Using the spin of an open shell in a 2-RDM bound: 7 electrons in 5 orbitals of CO⁻ at 1.29 Å

CO⁻, with its nuclei 1.29 Å apart along z. We keep 7 electrons in 5 localized ROHF/cc-pVTZ orbitals of the doublet, and freeze the other 8. Filled in the mean field: 1 = sp(C), 2 = πx(C–O), 3 = πy(C–O). Half filled: 4 = πx*(C–O). Empty: 5 = πy*(C–O).

H = Σ h_pq E_pq + ½ Σ (pq|rs)(E_pq E_rs − δ_qr E_ps), where E_pq = a_p†a_q + b_p†b_q, and a and b annihilate up and down electrons. Our bounds are for this finite model, defined by these rounded integrals, with h_pq = h_qp, (pq|rs) = (qp|rs) = (rs|pq) and all others zero. All energies are in millihartree.
h11 = −2587, h22 = −3018, h33 = −2979, h44 = −2364, h55 = −2580, h24 = 121, h35 = 148
(11|11) = 597, (11|22) = 322, (11|33) = 331, (11|44) = 474, (11|55) = 502, (22|22) = 649, (22|33) = 572, (22|44) = 412, (22|55) = 444, (33|33) = 607, (33|44) = 391, (33|55) = 472, (44|44) = 468, (44|55) = 463, (55|55) = 559
(12|12) = 11, (13|13) = 15, (14|14) = 82, (15|15) = 81, (23|23) = 27, (24|24) = 89, (25|25) = 11, (34|34) = 9, (35|35) = 120, (45|45) = 21
(11|24) = 79, (11|35) = 93, (22|24) = −117, (22|35) = −113, (33|24) = −87, (33|35) = −115, (44|24) = 35, (44|35) = 32, (55|24) = 17, (55|35) = 33
(12|14) = 29, (13|15) = 33, (23|25) = −10, (23|34) = −7, (23|45) = 12, (24|35) = 84, (25|34) = 9, (25|45) = 4, (34|45) = 6

How cheaply can we narrow the window on the energy E of the lowest doublet, and how much comes from its spin alone? The variational 2-RDM (two-electron reduced density matrix) lower bound, or bootstrap, is a semidefinite program. Its unknowns are the one- and two-body moments (expectation values), and it minimizes ⟨H⟩ under conditions that the true state meets. The moments that it finds, the minimizer, need not be those of any state. They can be taken real, and averaged over spin rotations and the changes of orbitals' signs that leave H unchanged. For an open shell, averaging over rotations makes the program smaller but the bound weaker. We start with the sum rules ⟨N⟩ = 7, ⟨E_pq N⟩ = 7⟨E_pq⟩ and ⟨S²⟩ = ¾, and with ⟨O†O⟩ ≥ 0 for every O that removes two electrons (the P condition), adds two (Q) or moves one (G). Our plan from the start is to take the state with Sz = S in place of the average over rotations. In the first step we compare that with some cheap conditions, and then we set a target for the gap. At each later step we try further conditions, going on to larger ones, up to a limit, if none gains much. We shortlist them by their results, and from that list keep the cheapest that meets the target, or else the cheapest that gains at least half as much as the best.

For orbital 1, say, α1 = a1†a1, β1 = b1†b1, α1′ = 1 − α1, n1 = E11, m1 = 2 − n1, q1 = n1 − 1, S1 is its spin, and z1 and s1 project on zero and single occupation. A configuration lists the number of electrons in each orbital. The upper bound comes from a trial state, here the lowest doublet eigenvector, at −10547.000. Its main configurations, with their weights rounded down, are 22210 95.7%, 22012 1.5%, 21121 1.3%, 02212 0.72%, 22111 0.41%, 21022 0.12%. Numbers are computed in floating point unless they are called proved. Proved bounds are rounded outwards. Unproved energies and gains can be off by 1 in their last digit, as we round them so that they add up. Working uses the printed numbers, an expectation value given without working uses the unrounded moments, and a 0 may be a small number rounded.

Step 1. P, Q and G give −10548.947, which leaves a gap of 1.947. We show a few of the moments, rounded, in units of 10⁻⁴. We mostly pick ones that differ a lot from the trial state's, or that a test below depends on.
moment | meaning | trial state | minimizer
z1 | sp(C) empty | 75 | 85
q4n5 | excess electrons in πx*(C–O) times electrons in πy*(C–O) | 163 | 197
S1·S3 | spin correlation of sp(C) and πy(C–O) | 0 | 1
S1·S4 | spin correlation of sp(C) and πx*(C–O) | 0 | 26
S3·S4 | spin correlation of πy(C–O) and πx*(C–O) | −24 | −65
E51² | a pair from sp(C) to πy*(C–O) | −1676 | −1795
E54² | a pair from πx*(C–O) to πy*(C–O) | −5 | −155
Against the trial state, the minimizer changes the terms of H that move no electrons by +2.37. Among the others, it saves most on moving a pair from sp(C) to πy*(C–O) (−0.97), then two electrons from πx(C–O) and πy(C–O) to πx*(C–O) and πy*(C–O) (−0.92), then an electron from πx(C–O) to πx*(C–O) (−0.89).

In this step we search separately for inequalities that involve the total spin, and reserve up to two numbered tests for them, even if other kinds of test promise more. To find the other numbered tests, we scan thousands of simple inequalities and equations at the minimizer, and pick a few that it breaks, favouring short ones with a large estimated gain.

(1) While sp(C) holds one electron, the other orbitals have spin 0 or 1, to make ½ in all. Then S1·S = ½(S² + S1² − (S − S1)²) is ¾ or −¼. So S1·S ≤ ¾ s1.
⟨S1·S⟩ = ⟨¾ s1 + S1·S2 + S1·S3 + S1·S4 + S1·S5⟩ = ¾(0) + (−4) + 1 + 26 + (−1) = 22
⟨¾ s1 − S1·S⟩ = ¾(0) − 22 = −22, which is impossible. The trial state gives 0.

(2) X = β1′ + β4 − α1′ takes integer values, so X(X − 1) ≥ 0.
⟨½X(X − 1)⟩ = ⟨α1′ − α1′β1′ − α1′β4 + β1′β4⟩ = 85 − 85 − 65 + 48 = −17, which is impossible. The trial state gives 0.

(3) An orbital that is empty or doubly occupied acts as a spin ½ (Anderson's pseudospin), which adding a pair flips. W = ¼[(n4 − 1)(n5 − 1) − (E45² + E54²)] is a product of the pseudospins of πx*(C–O) and πy*(C–O). It is ¼ or −¾ if neither is singly occupied, and otherwise 0. So W ≤ ¼(1 − s4).
⟨¼(1 − s4) − W⟩ = ⟨¼ + ¼ q4 − ¼ s4 − ¼ q4n5 + ½ E54²⟩ = 2500 + ¼(146) − ¼(9847) − ¼(197) + ½(−155) = −52, which is impossible. The trial state gives 36. Mixing in 52/88 ≈ 59% of the trial state would repair it, so alone it can close at most that much of the gap.

Erdahl's T1 condition is ⟨O†O + OO†⟩ ≥ 0 for any sum O of products of three annihilators. The three-body terms cancel. T2 is like T1, but for products of a creator followed by two annihilators. T2′ extends T2 by letting each of its two squares add its own single annihilators, on any of the same orbitals, to O. Three sets in braces give the orbitals for each of O's three factors. Doublet or quartet limits O to that spin. We can ask that a few orbitals have a positive reduced density matrix, with only the electron numbers and spins that the other orbitals can complete. Its higher moments are new unknowns, shared with any other condition on those orbitals.
A condition's cost is its number of Lagrange multipliers: one for an equation or inequality, and r(r + 1)/2 for each spin block with r rows, which makes 1000 for P, Q and G. Its least eigenvalue is that of its matrix at the current minimizer, in the moments' units, with a row for each distinct product of operators. Its gain is the rise in the bound when we add it and solve again. A density matrix has a row for each allowed state. Higher moments are chosen to make the least eigenvalue as large as possible, even where kept conditions share them.
Instead of averaging over rotations, we can take the member |ψ⟩ of the multiplet with Sz = S. Its up and down moments are then separate unknowns, the sum rules say that N↑ − 4, N↓ − 3 and S₊ = Σ a_p†b_p annihilate it, and each block has one change in Sz instead of one spin.
condition | cost | least eigenvalue | gain
(3) alone | 1 | – | 0.088
(1) alone | 1 | – | 0.071
density matrix of {4,5} | 14 | −26 | 0.095
(2) for every choice of orbitals | 20 | – | 0.206
T2′ on {1}†{1}{4} | 22 | −35 | 0.214
quartet T1 | 55 | 27 | 0.000
all of T1 | 875 | −78 | 0.242
P, Q and G for Sz = S | 2795 | – | 1.586
Taking Sz = S gains most in this table, but we put a low cap on the others' cost. As planned, we take Sz = S from now on, and the gap falls to 0.361. We set a target of 0.03.

Step 2. The unit is now 10⁻⁵.
moment | meaning | trial state | minimizer
z1 | sp(C) empty | 748 | 795
m1q4 | holes in sp(C) times excess electrons in πx*(C–O) | 45 | 384
α2 − β2 | spin density of πx(C–O) | 1556 | 1672
α4 − β4 | spin density of πx*(C–O) | 98221 | 98038
E51² | a pair from sp(C) to πy*(C–O) | −16759 | −17413

The negative eigenvalues of the whole T1 matrix, over spin orbitals, add up to −408 in those units, with most weight on products of the orbitals 235 (26%), 355 (23%), 255 (17%) and 345 (12%). Those of T2 add up to −6473, led by 3†14 (9%), 1†23 (8%), 5†14 (6%) and 1†35 (5%).

(4) X = α1′ + β3′ − β1′ takes integer values, so X(X − 1) ≥ 0.
⟨½X(X − 1)⟩ = ⟨β1′ − α1′β1′ + α1′β3′ − β1′β3′⟩ = 800 − 795 + 47 − 77 = −25, which is impossible. The trial state gives 0.

(5) In a doublet, the spins of πy(C–O) and πy*(C–O) are correlated equally along every axis, since 3 S3z S5z − S3·S5 has spin 2, which can't couple ½ to ½.
⟨3 S3z S5z − S3·S5⟩ = ⟨−½ α3′α5 + ½ β3′α5 + ½ α3′β5 + a3†b5†b3a5 − ½ β3′β5⟩ = −½(2688) + ½(1795) + ½(1645) + 750 − ½(2309) = −28.5, which is impossible.

Braces limit O to some orbitals. Spin-resolved P, Q and G count only the part of O|ψ⟩ whose spin equals its Sz = M ≥ 0. With O′ = [S₊, O] and O″ = [S₊, O′], its squared norm is ⟨O†O⟩ − ⟨O′†O′⟩/(2M + 2) + ⟨O″†O″⟩/(2(2M + 2)(2M + 3)). The quadrupole sum rules say that all two-body operators of spin 2 have zero expectation in a doublet.
To search for good orbitals for a type of condition, we estimate the gains of many choices, solve with up to three of the most promising, and list the best. Other candidates may just take the orbitals of a numbered test. In all we solve with 13 conditions, and list 9.
condition | cost | least eigenvalue | gain
(4) for every choice of orbitals | 20 | – | 0.017
T1 on {3}{1,5}{1,5} | 32 | −60 | 0.022
quadrupole sum rules | 55 | – | 0.063
density matrix of {1,2,4} | 100 | – | 0.073
T2 on {1,3} | 116 | −27 | 0.020
spin-resolved Q | 380 | 0 | 0.000
spin-resolved P | 380 | 111 | 0.000
T2 on {2,4}†{1,3,5}{1,3,5} | 642 | −208 | 0.149
spin-resolved G | 1600 | −27 | 0.025
We keep T2 on {2,4}†{1,3,5}{1,3,5}, and the gap falls to 0.212.

Step 3.
moment | meaning | trial state | minimizer
s4 | πx*(C–O) singly occupied | 98403 | 98305
α2 − β2 | spin density of πx(C–O) | 1556 | 1627
α4 − β4 | spin density of πx*(C–O) | 98221 | 98122
E42n4 | an electron from πx(C–O) to πx*(C–O), times electrons in πx*(C–O) | 1991 | 2102
E42E53 | electrons from πx(C–O) to πx*(C–O) and from πy(C–O) to πy*(C–O) | −15620 | −15880

The negative eigenvalues of T1 add up to −85, led by 345 (18%), 355 (17%), 255 (15%) and 235 (14%). Those of T2 add up to −2101, led by 3†14 (8%), 1†23 (7%), 1†35 (4%) and 3†35 (4%).

(6) In a doublet, the spins of πx(C–O) and πx*(C–O) are correlated equally along every axis, since 3 S2z S4z − S2·S4 has spin 2, which can't couple ½ to ½.
⟨3 S2z S4z − S2·S4⟩ = ⟨−½ α2′α4 + ½ β2′α4 + ½ α2′β4 + a2†b4†b2a4 − ½ β2′β4⟩ = −½(40) + ½(1635) + ½(21) + 1 − ½(1627) = −4.5, which is impossible.

(7) This tests the amplitude for moving an electron from πy(C–O) to πy*(C–O) with the T2 operators u = a2†b2b4, v = a4†b3b5, w = a4†b2b4 and x = a5†b2b3, writing (u,v) for ⟨u†v + vu†⟩.
(u,u) = ⟨α2′β2β4 + α2β2′β4′⟩ = ⟨β2′ − α2′β2′ + α2′β4 − β2′β4⟩ = 1668 − 19 + 21 − 1627 = 43
(v,v) = ⟨β3α4′β5 + β3′α4β5′⟩ = ⟨β5 + β3′α4 − β3′β5 − α4β5⟩ = 3029 + 2261 − 2256 − 2997 = 37
(w,w) = ⟨β2α4′β4 + β2′α4β4′⟩ = ⟨β4 + β2′α4 − β2′β4 − α4β4⟩ = 1745 + 1635 − 1627 − 1653 = 100
(x,x) = ⟨β2β3α5′ + β2′β3′α5⟩ = ⟨1 − β2′ − β3′ − α5 + β2′β3′ + β2′α5 + β3′α5⟩ = 100000 − 1668 − 2353 − 3617 + 692 + 998 + 1749 = 95801
(u,v) = 0
(u,w) = ⟨a4†a2β2′ − a4†a2β4⟩ = −24 − (−44) = 20
(u,x) = ⟨−a5†b4†b3a2⟩ = 1406
(v,w) = ⟨b3†b5†b4b2⟩ = −62
(v,x) = ⟨a5†b5†b2a4⟩ = −1754
(w,x) = ⟨−a5†b4†b3a4⟩ = 2951
For O = 20u − 16v + 14w − x, (O,O) = 400(43) + 256(37) + 196(100) + 95801 − 640(0) + 560(20) − 40(1406) − 448(−62) + 32(−1754) − 28(2951) = −13947, which is impossible. The trial state gives 5907. So alone it can close at most 13947/19854 ≈ 70% of the gap.

We solve with 15 conditions, and list 12.
condition | cost | least eigenvalue | gain
(7) alone | 1 | – | 0.010
(7) with any coefficients | 10 | −17 | 0.014
quadrupole sum rules | 55 | – | 0.017
density matrix of {1,2,4} | 100 | – | 0.016
density matrix of {3,4,5} | 100 | – | 0.084
T2 on {1,3} | 116 | −13 | 0.004
T1 on {1}{2,3}{4,5} | 176 | −2.0 | 0.001
density matrices of all pairs | 210 | – | 0.005
spin-resolved P | 380 | 43 | 0.000
spin-resolved Q | 380 | 0 | 0.000
T2 on {3,5}†{2,4}{3,5} | 672 | −48 | 0.126
spin-resolved G | 1600 | −7.9 | 0.007
We keep the density matrix of {3,4,5}, and the gap falls to 0.128.

Step 4.
moment | meaning | trial state | minimizer
s4 | πx*(C–O) singly occupied | 98403 | 98255
α4 − β4 | spin density of πx*(C–O) | 98221 | 98069
α5 − β5 | spin density of πy*(C–O) | 570 | 663
S1·S3 | spin correlation of sp(C) and πy(C–O) | 0 | −4
E52E43 | electrons from πx(C–O) to πy*(C–O) and from πy(C–O) to πx*(C–O) | 5542 | 5695
Against the trial state, the minimizer changes the terms of H that move no electrons by +0.238. Among the others, it saves most on moving two electrons from πx(C–O) and πy(C–O) to πx*(C–O) and πy*(C–O) (−0.215), then a pair from πx(C–O) to πy*(C–O) (−0.090).

The negative eigenvalues of T1 add up to −56, led by 345 (23%), 355 (18%), 255 (17%) and 235 (16%). Those of T2 add up to −1559, led by 3†14 (10%), 1†23 (8%), 5†14 (5%) and 1†35 (5%).

(8) X = β1′ + β3′ − α1′ takes integer values, so X(X − 1) ≥ 0.
⟨½X(X − 1)⟩ = ⟨α1′ − α1′β1′ − α1′β3′ + β1′β3′⟩ = 747 − 747 − 16 + 5 = −11, which is impossible. The trial state gives 0.

We solve with 19 conditions, and list 12. From a long list like this one we also drop some at random, but never the best of all.
condition | cost | least eigenvalue | gain
density matrix of {1,3} | 21 | – | 0.004
quadrupole sum rules | 55 | – | 0.031
density matrix of {2,3,4} | 100 | – | 0.016
T2 on {1}†{1}{2,4,5} | 102 | −9.1 | 0.004
T2 on {1,3} | 116 | −11 | 0.003
density matrices of all pairs | 210 | – | 0.005
spin-resolved Q | 380 | 0 | 0.000
spin-resolved P | 380 | 46 | 0.000
density matrices of {1,2,4}, {1,3,5}, {2,3,4} and {2,4,5} | 400 | – | 0.045
T1 on {2,3,4,5} | 620 | −15 | 0.002
T2 on {2,4,5}†{2,5}{3,4} | 1488 | −19 | 0.016
spin-resolved G | 1600 | −7.0 | 0.011
The last addition has raised the gain of the quadrupole sum rules from 0.017 to 0.031. We keep the quadrupole sum rules, and the gap falls to 0.097.

Step 5. The unit is now 10⁻⁶.
moment | meaning | trial state | minimizer
s4 | πx*(C–O) singly occupied | 984028 | 983171
α2 − β2 | spin density of πx(C–O) | 15560 | 15985
α4 − β4 | spin density of πx*(C–O) | 982212 | 981352
S1·S5 | spin correlation of sp(C) and πy*(C–O) | 0 | 15
E42E53 | electrons from πx(C–O) to πx*(C–O) and from πy(C–O) to πy*(C–O) | −156203 | −157148

The negative eigenvalues of T1 add up to −476, led by 345 (30%), 235 (24%), 255 (23%) and 334 (9%). Those of T2 add up to −10854, led by 3†14 (13%), 1†23 (11%), 2†14 (6%) and 1†35 (5%).

(9) The spin of πy*(C–O) can couple to sp(C) only while that holds one electron, and S1·S5 is −¾ in a singlet and ¼ in a triplet. So S1·S5 ≤ ¼ s1.
⟨¼ s1 − S1·S5⟩ = ¼(15) − 15 = −11.25, which is impossible. The trial state gives 0.

We solve with 12 conditions, and list 9.
condition | cost | least eigenvalue | gain
(9) alone | 1 | – | 0.001
density matrix of {1,2,5} | 100 | – | 0.033
T2 on {1,3} | 116 | −14 | 0.001
spin-resolved Q | 380 | 0 | 0.000
spin-resolved P | 380 | 326 | 0.000
density matrices of {1,2,4}, {1,3,5}, {2,3,4} and {2,4,5} | 400 | – | 0.023
T2 on {3,5}†{2,4}{3,5} | 672 | −203 | 0.029
T1 on {1,3,5}{1,3,5}{2,3,4,5} | 1178 | −373 | 0.046
spin-resolved G | 1600 | −3.0 | 0.001
The last addition has cut the gain of spin-resolved G from 0.011 to 0.001. We keep the density matrix of {1,2,5}, and the gap falls to 0.064.

Step 6. The unit is now 10⁻⁵.
moment | meaning | trial state | minimizer
α2 − β2 | spin density of πx(C–O) | 1556 | 1574
α4 − β4 | spin density of πx*(C–O) | 98221 | 98194
S2·S5 | spin correlation of πx(C–O) and πy*(C–O) | 159 | 148
E42E53 | electrons from πx(C–O) to πx*(C–O) and from πy(C–O) to πy*(C–O) | −15620 | −15749
E52E43 | electrons from πx(C–O) to πy*(C–O) and from πy(C–O) to πx*(C–O) | 5542 | 5740

The negative eigenvalues of T1 add up to −42, led by 345 (60%), 334 (11%), 235 (11%) and 255 (9%). Those of T2 add up to −547, led by 3†34 (9%), 3†35 (8%), 3†23 (8%) and 5†35 (7%).

(10) This tests the amplitude for moving two electrons from πx(C–O) and πy(C–O) to πx*(C–O) and πy*(C–O) with the T2 operators u = a3†b3b4, v = a5†b2b5, w = a5†b2b3 and x = a3†b2b5.
(u,u) = ⟨α3′β3β4 + α3β3′β4′⟩ = ⟨β3′ − α3′β3′ + α3′β4 − β3′β4⟩ = 821
(v,v) = ⟨β2α5′β5 + β2′α5β5′⟩ = ⟨β5 + β2′α5 − β2′β5 − α5β5⟩ = 821
(w,w) = ⟨β2β3α5′ + β2′β3′α5⟩ = ⟨1 − β2′ − β3′ − α5 + β2′β3′ + β2′α5 + β3′α5⟩ = 95835
(x,x) = ⟨β2α3′β5 + β2′α3β5′⟩ = ⟨β2′ − β2′α3′ − β2′β5 + α3′β5⟩ = 1619
(u,v) = 0
(u,w) = ⟨a5†b4†b2a3⟩ = −8583
(u,x) = ⟨b2†b5†b4b3⟩ = −1154
(v,w) = ⟨b5†b3 − b5†b3β2′ − b5†b3α5⟩ = 2526
(v,x) = ⟨a5†a3β2′ − a5†a3β5⟩ = 21
(w,x) = ⟨−a5†b5†b3a3⟩ = 11943
For O = 19u − 6v + 2w − x, (O,O) = 361(821) + 36(821) + 4(95835) + 1619 − 228(0) + 76(−8583) − 38(−1154) − 24(2526) + 12(21) − 4(11943) = −5704, which is impossible. The trial state gives 45.

We solve with 12 conditions, and list 10.
condition | cost | least eigenvalue | gain
(10) with any coefficients | 10 | −14 | 0.029
density matrix of {1,3,5} | 100 | – | 0.001
T1 on {3,5}{3,5}{2,4,5} | 162 | −31 | 0.044
spin-resolved Q | 380 | 0 | 0.000
spin-resolved P | 380 | 16 | 0.000
T2 on {3,5}†{2,4}{3,5} | 672 | −34 | 0.062
T2 on {3,5}†{2,3}{3,4,5} | 1166 | −17 | 0.034
T1 on {1,3,5}{1,3,5}{2,3,4,5} | 1178 | −31 | 0.047
T2 on {1,3,5} | 1422 | −0.65 | 0.000
spin-resolved G | 1600 | −0.79 | 0.001
The last addition has raised the gain of T2 on {3,5}†{2,4}{3,5} from 0.029 to 0.062. We keep T1 on {3,5}{3,5}{2,4,5}, and the gap falls to 0.020.

That meets the target. All three spin-resolved conditions and the quadrupole sum rules, in place of our additions, would leave 0.295. Leaving out each addition in turn would lose 0.000, 0.083, 0.047, 0.074 and 0.044. So T2 on {2,4}†{1,3,5}{1,3,5}, the costliest that the target can spare, could now be dropped, which would save 642 and leave a gap of 0.020. For comparison, P, Q and G for Sz = S would leave 0.159 with all of T1 at a cost of 2660, or 0.000 with all of T2′ at a cost of 36960.

For the conditions that we kept, the Lagrange multipliers write H as a constant plus terms with nonnegative expectation values (a sum-of-squares certificate, too long to print). Rounding them and the trial state, checking in exact arithmetic and rounding the result outwards proves −10547.021 ≤ E ≤ −10546.999.
Evaluating the certificate in the trial state shows where the remaining gap is, rounded so as to add up: 0.001 in Q, 0.014 in G, 0.004 in the density matrix of {1,2,5} and 0.001 in T1 on {3,5}{3,5}{2,4,5}. The other conditions have under 0.001 each.